Band minimum with Rashba spin–orbit coupling, in a hexagonal lattice with plane group p6mm

A spin-½ particle in the infinite plane has H = p² + 0.5 p₁σy − 0.5 p₂σx + V, where p₁ and p₂ are the components of −i∇ along ∇x and across it (on the side of ∇y), and

V = −0.6 C₁ − 0.4 C₂ − 0.6 C₃ + 0.2 C₄
C₁ = cos x + cos y + cos(x − y)
C₂ = cos(2x − y) + cos(x − 2y) + cos(x + y)
C₃ = cos 2x + cos 2y + cos(2x − 2y)
C₄ = cos(3x − 2y) + cos(3x − y) + cos(2x − 3y) + cos(2x + y) + cos(x − 3y) + cos(x + 2y)

The coordinates are the phases bᵢ·r of the cell's reciprocal basis, so ∇² = ∂x² + ∂x∂y + ∂y², with energies in units of ħ²b₁²/2m. Reciprocal vectors G = (h, j) have integer entries, and |G|² = h² + hj + j². Bound its least energy E₁ over all Bloch vectors.

Bounds are rounded outwards (lower ones down, upper ones up), and squared distances are rounded up. Percentages come from the printed numbers.

Term by term V ≥ −(0.6×3 + 0.4×3 + 0.6×3 + 0.2×6) = −6, and subdividing the cell proves V ≥ v = −3.61. First bound E₀, the least energy of p² + V, whose eigenfunction is positive and so fully symmetric.

function | t = p² | mean square
f₁ = 1 | 0 | 1
f₂ = cos x + cos y + cos(x − y) | 1 | 3/2
f₃ = cos(2x − y) + cos(x − 2y) + cos(x + y) | 3 | 3/2
f₄ = cos 2x + cos 2y + cos(2x − 2y) | 4 | 3/2
f₅ = cos(3x − 2y) + cos(3x − y) + cos(2x − 3y) + cos(2x + y) + cos(x − 3y) + cos(x + 2y) | 7 | 3
f₆ = cos 3x + cos 3y + cos(3x − 3y) | 9 | 3/2
f₇ = cos(4x − 2y) + cos(2x − 4y) + cos(2x + 2y) | 12 | 3/2
f₈ = cos(4x − 3y) + cos(4x − y) + cos(3x − 4y) + cos(3x + y) + cos(x − 4y) + cos(x + 3y) | 13 | 3

C₁f₁ = f₂
C₂f₁ = f₃
C₃f₁ = f₄
C₄f₁ = f₅
Vf₁ = −0.6 f₂ − 0.4 f₃ − 0.6 f₄ + 0.2 f₅
C₁f₂ = (3/2) f₁ + f₂ + f₃ + (1/2) f₄
C₂f₂ = f₂ + f₄ + (1/2) f₅
C₃f₂ = (1/2) f₂ + f₃ + (1/2) f₅ + (1/2) f₆
C₄f₂ = f₃ + f₄ + (1/2) f₅ + f₆ + f₇ + (1/2) f₈
Vf₂ = −0.9 f₁ − 1.3 f₂ − f₃ − 0.5 f₄ − 0.4 f₅ − 0.1 f₆ + 0.2 f₇ + 0.1 f₈

Orthogonal to f₁ and f₂, p² + V ≥ t + v ≥ 3 − 3.61 = −0.61. So E = −2.041 is a lower bound if the Schur complement of p² + V − E on f₁ and f₂ is nonnegative. Each other function lowers that by at most the product of its couplings over t + v − E, which leaves [[a, b], [b, c]], with
a = 2.041 − 0.24/1.431 − 0.54/2.431 − 0.12/5.431 ≥ 1.629
c = 2.6115 − 1.5/1.431 − 0.375/2.431 − 0.48/5.431 − 0.015/7.431 − 0.06/10.431 − 0.03/11.431 ≥ 1.3102
|b| = |−0.9 − 0.6/1.431 − 0.45/2.431 + 0.24/5.431| ≤ 1.4603
As a > 0 and ac ≥ b², E₀ ≥ −2.041. From above, f₁ + u f₂ has energy (−1.8 u − 0.45 u²)/(1 + 1.5 u²), and u = 1 gives E₀ ≤ −0.900. More functions give −1.4350 ≤ E₀ ≤ −1.4349.

Without V the least energy is min [p² − 0.5 |p|] = −0.0625, so E₁ ≥ −3.673. Multiplying the minimizing spinor plane wave by that eigenfunction gives E₁ ≤ E₀ − 0.0625 ≤ −1.497. Completing squares, H = (p₁ + 0.25σy)² + (p₂ − 0.25σx)² − 0.125 + V. A gauge field, even a matrix one, can't bring the kinetic energy below that of the spinor's modulus, so this diamagnetic inequality gives E₁ ≥ E₀ − 0.125 ≥ −1.5600. Or give a share s of p² to the spin terms and the rest to V, and add the two parts' least energies. These rows include the best of s = 0.1, 0.2, …, 0.9:

s | spin part ≥ | lattice part ≥ | E₁ ≥
0.2 | −0.313 | −1.653 | −1.966
0.4 | −0.157 | −1.908 | −2.065

V's symmetries, with the spin turned to match, and time reversal leave 1/12 of the zone, a triangle with corners Γ = (0, 0), M = (1/2, 0) and K = (1/3, 1/3). Keep 218 spinor waves, and use H ≥ p² − 0.5 |p| − 3.61 on the rest, with |p| ≥ |G| − max |k|, in a Schur complement at energy 0.4, to get a lower matrix. Cut the domain into cells, and let μ be the lower matrix's least eigenvalue at k, which is at most the lowest band there. For any point c, μ − |k − c|² is concave in k, so its least value at the corners bounds the whole cell. With rounded entries, eight triangles give E₁ ≥ −1.572:

corners | μ there | c | squared distance to c | least difference
Γ, (1/4, 0), (1/12, 1/12) | −1.555, −1.556, −1.555 | (0.13, 0) | 0.017, 0.015, 0.006 | −1.572
(1/12, 1/12), (1/4, 0), (1/6, 1/6) | −1.555, −1.556, −1.556 | (0.17, 0.08) | 0.008, 0.007, 0.008 | −1.564
(1/6, 1/6), (1/3, 1/12), (1/4, 1/4) | −1.556, −1.556, −1.556 | (0.25, 0.17) | 0.008, 0.008, 0.007 | −1.564
(1/4, 0), (1/3, 1/12), (1/6, 1/6) | −1.556, −1.556, −1.556 | (0.25, 0.08) | 0.007, 0.008, 0.008 | −1.564
(1/4, 0), M, (1/3, 1/12) | −1.556, −1.555, −1.556 | (0.37, 0) | 0.015, 0.017, 0.006 | −1.572
(1/4, 1/4), (1/3, 1/12), K | −1.556, −1.556, −1.555 | (0.33, 0.21) | 0.005, 0.016, 0.016 | −1.572
(1/3, 1/12), (5/12, 1/6), K | −1.556, −1.555, −1.555 | (0.33, 0.21) | 0.016, 0.006, 0.016 | −1.572
(1/3, 1/12), M, (5/12, 1/6) | −1.556, −1.555, −1.555 | (0.41, 0.08) | 0.006, 0.008, 0.009 | −1.564

Ritz's value at (1/6, 1/6) gives E₁ ≤ −1.555334. The slack is the distance to the best upper bound, as a share of E₀ − E₁ ≈ 0.120. Now bisect the worst cell repeatedly, each half keeping its parent's bound if that is better. Here the corner values and distances aren't rounded.

method | E₁ ≥ | slack | time
diamagnetic | −1.5600 | 3.9% | –
sharing, s = 0.2 | −1.966 | 342% | –
one triangle | −1.638 | 69% | 69 ms
eight triangles | −1.571 | 13% | 0.5 s
30 triangles | −1.5598 | 3.7% | 1.8 s
120 triangles | −1.55622 | 0.74% | 9.2 s
500 triangles | −1.555408 | 0.062% | 40 s

So −1.555408 ≤ E₁ ≤ −1.555334. At Γ the band is at least −1.5541, so the minimum isn't there. The spin terms gain between 1.92 and 1.93 times what they do without V. At other couplings:

spin–orbit terms times | E₀ − E₁ | without V | a near-best k
0.5 | [0.030, 0.031] | 0.016 | (0.13, 0)
1 | [0.120, 0.121] | 0.063 | (0.17, 0.17)
1.5 | [0.263, 0.264] | 0.141 | (0.33, 0.33)